Is Seidl's plan optimal for three electrons with a softened Coulomb repulsion?

On a continuous line, the unit cells from x = 0 to 13 have constant densities ρ = A 0.1, B 0.15, C 0.2, D 0.25, E 0.3, F 0.35, G 0.35, H 0.3, J 0.3, K 0.25, L 0.2, M 0.15, P 0.1. Pairs at distance d repel with w = 1/√(d² + 12.25). V is the least mean repulsion of any plan, a joint distribution of the 3 positions with density ρ.

Bounds on V are rounded outwards (lower ones down, upper ones up), and percentages come from the printed numbers. Numbers after “at least” are rounded down, and those after “within” up, as is the constant κ.

With ∫xρ = 19.45 and ∫x²ρ = 155.00, the mean d² of a pair is at most (155.00 − 378.3/3) = 28.9, which would need a fixed centre of mass. As w is falling and convex in d², V ≥ 0.467.

The running totals of ρ are 0.1, 0.25, 0.45, 0.7, 1, 1.35, 1.7, 2, 2.3, 2.55, 2.75, 2.9, 3. Seidl's plan puts particles where they reach t, t + 1 and t + 2, for t uniform in (0, 1), moving linearly through
t | positions | repulsion, at the unrounded positions
0 | 0, 5, 8 | 0.495
0.1 | 1, 5.29, 8.33 | 0.519
0.25 | 2, 5.71, 8.83 | 0.539
0.3 | 2.25, 5.86, 9 | 0.543
0.35 | 2.5, 6, 9.2 | 0.545
0.45 | 3, 6.29, 9.6 | 0.550
0.55 | 3.4, 6.57, 10 | 0.550
0.7 | 4, 7, 10.75 | 0.543
0.75 | 4.17, 7.17, 11 | 0.540
0.9 | 4.67, 7.67, 12 | 0.520
1 | 5, 8, 13 | 0.495
Integrating over t gives V ≤ 0.5332476. The plan would be optimal if w were convex in d, but w is concave below d ≈ 2.47. The tangent at d = 4.46 stays under w down to 0, and using it on that stretch makes w convex and gives V ≥ 0.5278008. The two differ because neighbours come within 3.00.

A plan on cell centres becomes a continuous one, with the same distances, when all particles slide together across their cells. This one gives V ≤ 0.5344:
probability | cells | d | repulsion, rounded
0.1 | AFJ | 5, 8, 3 | 0.16385 + 0.11452 + 0.21693 = 0.49530
0.15 | BFJ | 4, 7, 3 | 0.18814 + 0.12778 + 0.21693 = 0.53285
0.05 | CFJ | 3, 6, 3 | 0.21693 + 0.14396 + 0.21693 = 0.57782
0.05 | CFK | 3, 7, 4 | 0.21693 + 0.12778 + 0.18814 = 0.53285
0.1 | CGK | 4, 7, 3 | 0.18814 + 0.12778 + 0.21693 = 0.53285
0.1 | DGK | 3, 6, 3 | 0.21693 + 0.14396 + 0.21693 = 0.57782
0.15 | DGL | 3, 7, 4 | 0.21693 + 0.12778 + 0.18814 = 0.53285
0.05 | EHL | 3, 6, 3 | 0.21693 + 0.14396 + 0.21693 = 0.57782
0.15 | EHM | 3, 7, 4 | 0.21693 + 0.12778 + 0.18814 = 0.53285
0.1 | EHP | 3, 8, 5 | 0.21693 + 0.11452 + 0.16385 = 0.49530

For a lower bound, take any plan and round each coordinate up or down at random, independently and without bias, to a mesh of spacing h. That adds a variance of h²/6 on average, so if w″ ≤ κ the repulsion rises by at most κh²/6 for each pair, or κh²/2 in all. Here w″ peaks at d² = 18.375, and κ = 0.00473 suffices. Whatever the plan, each cell's weight goes equally to its ends, giving node occupations m. So for any potential u on the nodes, the rounded plan costs at least the mesh bound, Σmu + min(repulsion − Σu), minimized over all their configurations. For h = 1, with an optimal u rounded:
x = 0, 1, 2, 3, 4, 5, 6, 7, 8, 9, 10, 11, 12, 13: m = 0.05, 0.125, 0.175, 0.225, 0.275, 0.325, 0.35, 0.325, 0.3, 0.275, 0.225, 0.175, 0.125, 0.05; u = 0, 0.0376, 0.0751, 0.1191, 0.1611, 0.2041, 0.2086, 0.2086, 0.2032, 0.1611, 0.1171, 0.0751, 0.0376, 0
Rounded down, Σmu is 0.44553 and the minimum is 0.08790, with particles at 3, 8 and 8.

Finer meshes, with upper bounds from sliding plans across cells of side h (the best of which stands for V in gap/V), give
h | nodes | mesh bound | κh²/2, rounded up | V ≥ | V ≤ | gap/V | time
1 | 14 | 0.5334 | 0.0024 | 0.5310 | 0.5344 | 0.64% | 0.02 s
1/2 | 27 | 0.53322 | 0.00060 | 0.53262 | 0.53354 | 0.17% | 0.01 s
1/4 | 53 | 0.53314 | 0.00015 | 0.53299 | 0.53332 | 0.062% | 0.04 s
1/8 | 105 | 0.533159 | 0.000037 | 0.533122 | 0.533232 | 0.021% | 0.2 s
1/16 | 209 | 0.5331780 | 0.0000093 | 0.5331687 | 0.5331917 | 0.0043% | 1 s
1/32 | 417 | 0.5331797 | 0.0000024 | 0.5331773 | 0.5331843 | 0.0013% | 7 s

In the finest mesh plan, particles come as close as 0.031, and the centre of mass has variance 1.3, against 1.4 in Seidl's. A particle's mean distance to its nearest neighbour, by its cell, is (uncertified)
cell | A | B | C | D | E | F | G | H | J | K | L | M | P
Seidl's plan | 4.64 | 4.00 | 3.50 | 3.14 | 3.00 | 3.09 | 3.18 | 3.00 | 3.07 | 3.29 | 3.64 | 4.08 | 4.67
mesh plan | 4.71 | 4.07 | 3.57 | 3.26 | 2.81 | 2.85 | 3.19 | 2.91 | 2.92 | 3.40 | 3.68 | 4.12 | 4.71

The best of these bounds are 0.5331773 ≤ V ≤ 0.5331843, so Seidl's plan is too high by at least 0.011%. Changing the range in w = 1/√(d² + s), and taking the better of the mesh h = 1/16 and the bounds from Seidl's plan:
s | V ≥ | V ≤ | Seidl's plan | which is
1 | 0.7005 | 0.7006 | 0.7006 | optimal, as the tangent at d = 1.28 leaves w unchanged at all its distances
4 | 0.6388 | 0.6389 | 0.6389 | optimal, as the tangent at d = 2.55 leaves w unchanged at all its distances
30.25 | 0.41580 | 0.41582 | 0.41914 | too high by at least 0.79%
110.25 | 0.25758 | 0.25760 | 0.25981 | too high by at least 0.85%